Lower bounds from smaller clusters, for a biexciton with hole masses 2 and 1.5 and electron mass 1

Four point charges move in continuous three-dimensional space, with H = Σ pᵢ²/2mᵢ + Σᵢ<ⱼ qᵢqⱼ/rᵢⱼ and ħ = 1. Particles 1 to 4 have charges +1, +1, −1, −1 and masses 2, 1.5, 1, 1. E is the bottom of the spectrum, at zero total momentum, with identical particles symmetric in space. Labels such as 13 name groups of particles. Bound E by splitting H.

Bounds are rounded outwards (lower ones down, upper ones up), with the hydrogen molecules' inverse masses rounded down. Gaps, and percentages of them, come from the printed numbers.

If H is split into pieces, E is at least the sum of their ground energies. An attraction −g/r with kinetic energy νk²/2, where the momentum k is conjugate to the separation, has the ground energy −g²/(2ν). An isolated pair has ν = 1/mᵢ + 1/mⱼ:
attracting pairs | g | ν | energy alone
13, 14 | 1 | 1.5 | −1/3
23, 24 | 1 | 5/3 | −0.3

Drop the repulsions (12, 34) and divide each particle's kinetic energy equally among its attractions. Rounded down, the pairs get ν₁₃ = ν₁₄ = 0.75; ν₂₃ = ν₂₄ = 5/6, so E ≥ −½[2 × 1/0.75 + 2 × 1/(5/6)] ≥ −2.5334. Better, particle 1 gives 0.5 to 13 and 0.5 to 14; 2 gives 0.5 to 23 and 0.5 to 24; 3 gives 0.54 to 13 and 0.46 to 23; 4 gives 0.54 to 14 and 0.46 to 24. Then ν₁₃ = ν₁₄ = 0.79; ν₂₃ = ν₂₄ = 0.7933, and E ≥ −½[2 × 1/0.79 + 2 × 1/0.7933] ≥ −2.5264.

At zero total momentum p₁ can be eliminated, and any combination Σcₙpₙ with cⱼ − cᵢ = 1 (and c₁ = 0) is conjugate to the separation of i and j. A semidefinite program picks
k₁₃ = 0.479p₂ + p₃ + 0.303p₄, ν₁₃ = 1.109
k₁₄ = 0.479p₂ + 0.303p₃ + p₄, ν₁₄ = 1.109
k₂₃ = −0.53p₂ + 0.47p₃ − 0.158p₄, ν₂₃ = 1.168
k₂₄ = −0.53p₂ − 0.158p₃ + 0.47p₄, ν₂₄ = 1.168
To three decimals, Σνk² is 1.165p₂² + 1.498p₃² + 1.498p₄² + 0.998p₂·p₃ + 0.998p₂·p₄ + 0.997p₃·p₄, and twice the kinetic energy is 1.167p₂² + 1.5p₃² + 1.5p₄² + p₂·p₃ + p₂·p₄ + p₃·p₄. Unrounded, the latter minus the former is positive semidefinite. So E ≥ −½[2 × 1/1.109 + 2 × 1/1.168] ≥ −1.7579.

A triple can also keep part of a repulsion. Each takes a positive part of the kinetic form, which fixes its three ν (rounded here, with their shares of the isolated values; the rest of each is spent in triples that lack that pair). Its energy is at least inf (hφ)/φ for its Hamiltonian h and any φ > 0 (Barta). Here log φ is a polynomial of 255 terms in compactified distances, and Bernstein expansions verify the infimum. With optimized shares:
134: potential −0.5/r₁₃ − 0.5/r₁₄ + 0.54/r₃₄, with ν₁₃ = 0.6694 (45%), ν₁₄ = 0.6694 (45%), ν₃₄ = 0.1570 (7.9%). Its pair 13 alone would have −0.1867, and the triple is above −0.19451.
234: potential −0.43/r₂₃ − 0.43/r₂₄ + 0.46/r₃₄, with ν₂₃ = 0.6552 (39%), ν₂₄ = 0.6552 (39%), ν₃₄ = 0.0756 (3.8%). Its pair 23 alone would have −0.1411, and the triple is above −0.15060.
123 (and likewise 124): potential −0.5/r₁₃ − 0.57/r₂₃ + 0.5/r₁₂, with ν₁₃ = 0.7900 (53%), ν₂₃ = 0.9420 (57%), ν₁₂ = 0.0740 (6.3%). Its pair 23 alone would have −0.1725, and the triple is above −0.19697.
So E ≥ −0.19451 − 0.15060 − 2 × 0.19697 ≥ −0.7391.

Alternatively, keep all six forces. At each distance R of its nuclei, a hydrogen molecule's electrons lie above the clamped curve W(R), which includes 1/R and is bounded below separately. Let −ε(s) be the resulting lower bound on the nuclear motion sk²/2 + W, so that ε(0) = 1.1746. Let 3 and 4 play the molecule's electrons, with an inverse mass of at least a = 1, and keep only the relative motion of 1 and 2, whose inverse masses, rounded down, add up to ν = 1.1666. Scaling gives s = ν/a ≥ 1.1, and E ≥ −ε/a = −1.0118/1 ≥ −1.0118. Better, give a share θ of the whole potential to this molecule, with a = 0.985, and the rest to a second, of opposite charges, in which 1 and 2 play the electrons, with inverse mass b = 0.5. What is left lets the nuclei vibrate with s = (1.1666 − 2b)/a ≥ 0.16 and (2 − 2a)/b ≥ 0.06. So E ≥ −1.0707θ²/a − 1.1066(1 − θ)²/b, whose maximum, near θ = 0.671, is at least −0.7290. The value ε = 1.0118 isn't set by the well, but is all that is proved about W beyond R = 170.

From above, 200 correlated Gaussians give E ≤ −0.6557, in ball arithmetic. Relative to that energy:
pieces | E ≥ | gap | seconds
pairs, equal shares | −2.5334 | 286% | –
pairs, tuned shares | −2.5264 | 285% | –
pairs, mixed momenta | −1.7579 | 168% | 0.03
triples | −0.7391 | 13% | 70
one hydrogen molecule | −1.0118 | 54% | –
two hydrogen molecules | −0.7290 | 11% | –
Thus −0.7290 ≤ E ≤ −0.6557, from the row for two hydrogen molecules. Triples close 92% of the gap that pairs leave.

The rest is uncertified. The triples' own trial energies add up to −0.7363, so up to about 3.4% of their gap comes from bounding them, and the rest from the splitting. With the repulsions dropped, the best triples would give about −1.70. In the Gaussian state the repulsion is 0.289 (12) and 0.281 (34), or 52% of the pairs' gap of 1.1022. Each triple's mean in that state exceeds its bound. The last column is the loss, relative to |E|, of the best splitting without that triple and its copies.
triple | mean | excess, over all copies | loss without it
134 | −0.17153 | 0.02298 | 19%
234 | −0.12824 | 0.02236 | 16%
123 (×2) | −0.17797 | 0.03800 | 67%

The relaxations' optimal ⟨1/r⟩, beside the Gaussian state's:
pairs | coupling | pairs' optimum | triples' optimum | Gaussians
12 | +1 | dropped | 0.29 | 0.289
13, 14 | −1 | 0.902 | 0.52 | 0.490
23, 24 | −1 | 0.856 | 0.48 | 0.451
34 | +1 | dropped | 0.25 | 0.281